Grand potential of free fermions on the square–hexagon–dodecagon lattice at T = 1

The infinite square–hexagon–dodecagon lattice has sites A to L in each cell (r₁,r₂). The bonds are A–B, A–C, A–L(0,−1), B–D, B–K(1,−1), C–D, C–E, D–F, E–G, E–H, F–I, F–J, G–J(−1,0), G–K, H–I, H–K, I–L, J–L and their translates, where a bare letter means cell 0. Spinless fermions hop with the one-particle matrix h, whose elements are −1 on every bond, with site energies 1 measured from the chemical potential. With Boltzmann's constant 1, bound W = 1/2 − T ln 2 − Ω, where Ω is the grand potential per site.

Bounds are rounded outwards (lower ones down, upper ones up), and the gaps between them come from the printed numbers.

Over h's eigenvalues ε, Ω = ⟨ε⟩/2 − T⟨ln 2cosh(ε/2T)⟩. So W is the mean of g(x) = ln cosh((1/2)√x) over the spectrum of x = h². As a sum of T ln(1 + x/ν²) over Matsubara frequencies ν, g has derivatives of alternating sign. The largest absolute row sum of h is 4, so x ≤ 16.

Summing the squares in a row of hᵏ gives the diagonal of h²ᵏ.
h²: 4×1² = 4; h⁴: 4² + 4×2² + 4×1² = 36; h⁶: 10² + 2×9² + 8² + 6² + 4×3² + 3×2² + 4×1² = 414.

For k = 0, 1, …, the moments mₖ = ⟨xᵏ⟩ begin 1, 4, 36, 414, 5248, 69904, 960474, 13486512. The means of (16 − x)xᵏ begin 12, 28, 162, 1376, 14064, 157990.

A Gauss, Radau or Lobatto rule replaces the spectrum by a few weighted nodes with the same moments up to order K, fixing none, one or both ends of x's range as nodes. The others are the roots of a polynomial that is orthogonal under the weight which vanishes at those ends. The rule integrates a Hermite interpolant of g, whose remainder has one sign, so rules with a node at 0 give lower bounds and the others upper bounds.
K = 1: Lobatto gives (3/4) g(0) + (1/4) g(16), so W ≥ 0.331.
   Gauss gives g(4), so W ≤ 0.434.
K = 2: Radau gives (5/9) g(0) + (4/9) g(9), so W ≥ 0.380.
   Radau gives (36/41) g(7/3) + (5/41) g(16) ≈ 0.2345 + 0.1616, so W ≤ 0.397.
K = 3: Lobatto gives (145/324) g(0) + 0.4738 g(81/14) + (45/572) g(16) ≈ 0 + 0.2823 + 0.1042, so W ≥ 0.3865.
   Gauss, from the roots of 2x² − 27x + 36, gives (16/21) g(3/2) + (5/21) g(12) ≈ 0.13473 + 0.25470, so W ≤ 0.3895.
K = 4: Radau, from the roots of 90x² − 1522x + 4383, gives 0.3502 g(0) + 0.48138 g(3.6810) + 0.16841 g(13.230) ≈ 0 + 0.19406 + 0.19392, so W ≥ 0.38798.
   Radau, from the roots of 290x² − 2994x + 3071, gives 0.68949 g(1.1549) + 0.258312 g(9.16923) + 0.052198 g(16) ≈ 0.09509 + 0.22426 + 0.06916, so W ≤ 0.38851.
K = 5: Lobatto, from the roots of 3071x² − 42720x + 96248, gives 0.2963 g(0) + 0.482359 g(2.82786) + 0.184100 g(11.0829) + 0.037225 g(16) ≈ 0 + 0.153540 + 0.185315 + 0.049323, so W ≥ 0.38817.
   Gauss, from the roots of 1535x³ − 32540x² + 163604x − 118466, gives 0.605353 g(0.867731) + 0.26810 g(6.371) + 0.12655 g(13.96) ≈ 0.06342 + 0.17319 + 0.15168, so W ≤ 0.38829.
K = 6: Radau, from the roots of 59233x³ − 1525378x² + 10874386x − 17706547, gives 0.2598 g(0) + 0.4717749 g(2.309195) + 0.176046022 g(8.90350916) + 0.09237980 g(14.53946) ≈ 0 + 0.12479400 + 0.14931313 + 0.11410986, so W ≥ 0.388216.
   Radau, from the roots of 76053x³ − 1322530x² + 5115066x − 2801743, gives 0.5253155 g(0.6542536) + 0.29562334 g(4.6649134) + 0.14956438 g(12.070417) + 0.0294968 g(16) ≈ 0.04183872 + 0.14661018 + 0.16070585 + 0.03908334, so W ≤ 0.388239.

Gaps are relative to the last row's midpoint, W ≈ 0.388.
K | W ≥ | W ≤ | gap/W
6 | 0.388216 | 0.388239 | 0.0059%
7 | 0.3882227 | 0.3882268 | 0.0011%
8 | 0.38822454 | 0.38822540 | 0.00022%
9 | 0.38822494 | 0.38822513 | 4.9×10⁻⁵%
These rules and 20 exact moments took 0.7 s. The high-temperature series begins 1/2 − 3/16 + 23/160 − 697/5040 ≈ 0.3180. Over a range of T, K = 8 gives:
T | W ≥ | W ≤
4 | 0.122202 | 0.122203
2 | 0.230200 | 0.230201
1 | 0.388224 | 0.388226
1/2 | 0.55244 | 0.55269
1/4 | 0.6723 | 0.6770

The derivatives of ½√x tanh(√x/2T) and of √x alternate too. At K = 9, the first gives the energy −0.1356960 ≤ ⟨H − μN⟩ ≤ −0.1356937 per site, hence for the entropy s = (⟨H − μN⟩ − Ω)/T, 0.4456761 ≤ s ≤ 0.4456787. The second gives −0.340 ≤ Ω ≤ −0.311 at T = 0.